Anticommutation bounds for the Kitaev–Γ model on an edge-capped square

With Pauli matrices X, Y, Z on 5 sites, H is the sum of
XᵢXⱼ + YᵢZⱼ + ZᵢYⱼ on i–j = 1–5, 2–3
YᵢYⱼ + XᵢZⱼ + ZᵢXⱼ on i–j = 1–4, 2–5
ZᵢZⱼ + XᵢYⱼ + YᵢXⱼ on i–j = 1–2, 3–4
Bound its lowest eigenvalue E₀.

Bounds, including those on the stars' eigenvalues, are rounded outwards (lower ones down, upper ones up). Percentages come from the printed bounds.

The 18 terms alone give E₀ ≥ −18×1 = −18. If strings P anticommute in pairs, (Σ cP)² = Σ c². Split H into such groups, and add up their minima:
  X₁X₅ + Y₂Y₅ + Z₁Z₂ ≥ −√3
  Y₁Z₅ ≥ −1
  Z₁Y₅ + X₁Z₄ ≥ −√2
  X₂X₃ + Z₃Z₄ ≥ −√2
  Y₂Z₃ + Z₂X₅ + Y₁X₂ ≥ −√3
  Z₂Y₃ + X₂Z₅ + X₁Y₂ ≥ −√3
  Y₁Y₄ + Y₃X₄ ≥ −√2
  Z₁X₄ + X₃Y₄ ≥ −√2
So E₀ ≥ −3×√3 − 1 − 4×√2 ≥ −11.854.

Halving some terms between two groups does better:
  X₁X₅ + Y₂Y₅ + 0.5Y₁X₂ ≥ −1.5
  Y₁Z₅ + X₁Z₄ + 0.5Z₁Z₂ ≥ −1.5
  0.5Z₁Y₅ + 0.5Y₁Y₄ + 0.5X₁Y₂ ≥ −√0.75
  0.5Z₁Y₅ + 0.5Z₂X₅ + 0.5Y₁X₂ ≥ −√0.75
  0.5X₂X₃ + 0.5Z₂X₅ + 0.5X₁Y₂ ≥ −√0.75
  0.5X₂X₃ + 0.5Y₃X₄ ≥ −√0.5
  Y₂Z₃ + X₂Z₅ + 0.5Z₁Z₂ ≥ −1.5
  Z₂Y₃ + X₃Y₄ ≥ −√2
  0.5Y₁Y₄ + 0.5Y₃X₄ ≥ −√0.5
  Z₁X₄ + Z₃Z₄ ≥ −√2
So E₀ ≥ −3×1.5 − 3×√0.75 − 2×√0.5 − 2×√2 ≥ −11.341.

Or split H into stars, each with half of each of one site's bonds. Their lowest eigenvalues are at least −1.501 for {1,2} and −1.001 for {3,4,5}, so E₀ ≥ −6.005.

From above, take a stabilizer state with Z₂Y₃ = Z₁X₄ = Z₂X₅ = Z₁Z₂ = −1. Then Y₃X₄ = Z₂Y₃·Z₁X₄·Z₁Z₂ = −1. The other 13 terms average 0, as each anticommutes with one of these (X₁X₅ with Z₁X₄, Y₁Z₅ with Z₁X₄, Z₁Y₅ with Z₂X₅, X₂X₃ with Z₂X₅, Y₂Z₃ with Z₂X₅, Y₁Y₄ with Z₁Z₂, X₁Z₄ with Z₁Z₂, Y₂Y₅ with Z₂Y₃, …). So E₀ ≤ −5×1 = −5.

Diagonalization certifies −6.00001 ≤ E₀ ≤ −5.99999. Relative to that upper bound, the groups are 89% off, the stars 0.084% and the stabilizer state 17%. A moment bound minimizes ⟨H⟩ requiring only ⟨O†O⟩ ≥ 0, for O in the span of 1 and:
  the 15 single Paulis (50 moments after symmetry): E₀ ≥ −14.742, 146% off
  the 18 terms, knowing only which anticommute (Lovász): E₀ ≥ −10.773, 80% off
  the terms, with their true products (87 moments): E₀ ≥ −6.00001, <0.001% off
  + all strings on a site or bond (255 moments): E₀ ≥ −6.00001, <0.001% off
  + products of touching terms (255 moments, 0.1 s): E₀ ≥ −6.00001, <0.001% off
  + products of any two terms (255 moments, 0.5 s): E₀ ≥ −6.00001, <0.001% off

Uncertified means of each type of term:
term | Lovász | last relaxation | a ground state
XX | −0.605 | −0.250 | −0.250
YZ | −0.605 | −0.250 | −0.250
ZY | −0.605 | −0.500 | −0.500
YY | −0.605 | −0.250 | −0.250
XZ | −0.605 | −0.250 | −0.250
ZX | −0.605 | −0.500 | −0.500
ZZ | −0.585 | −0.500 | −0.500
XY | −0.585 | −0.250 | −0.250
YX | −0.586 | −0.250 | −0.250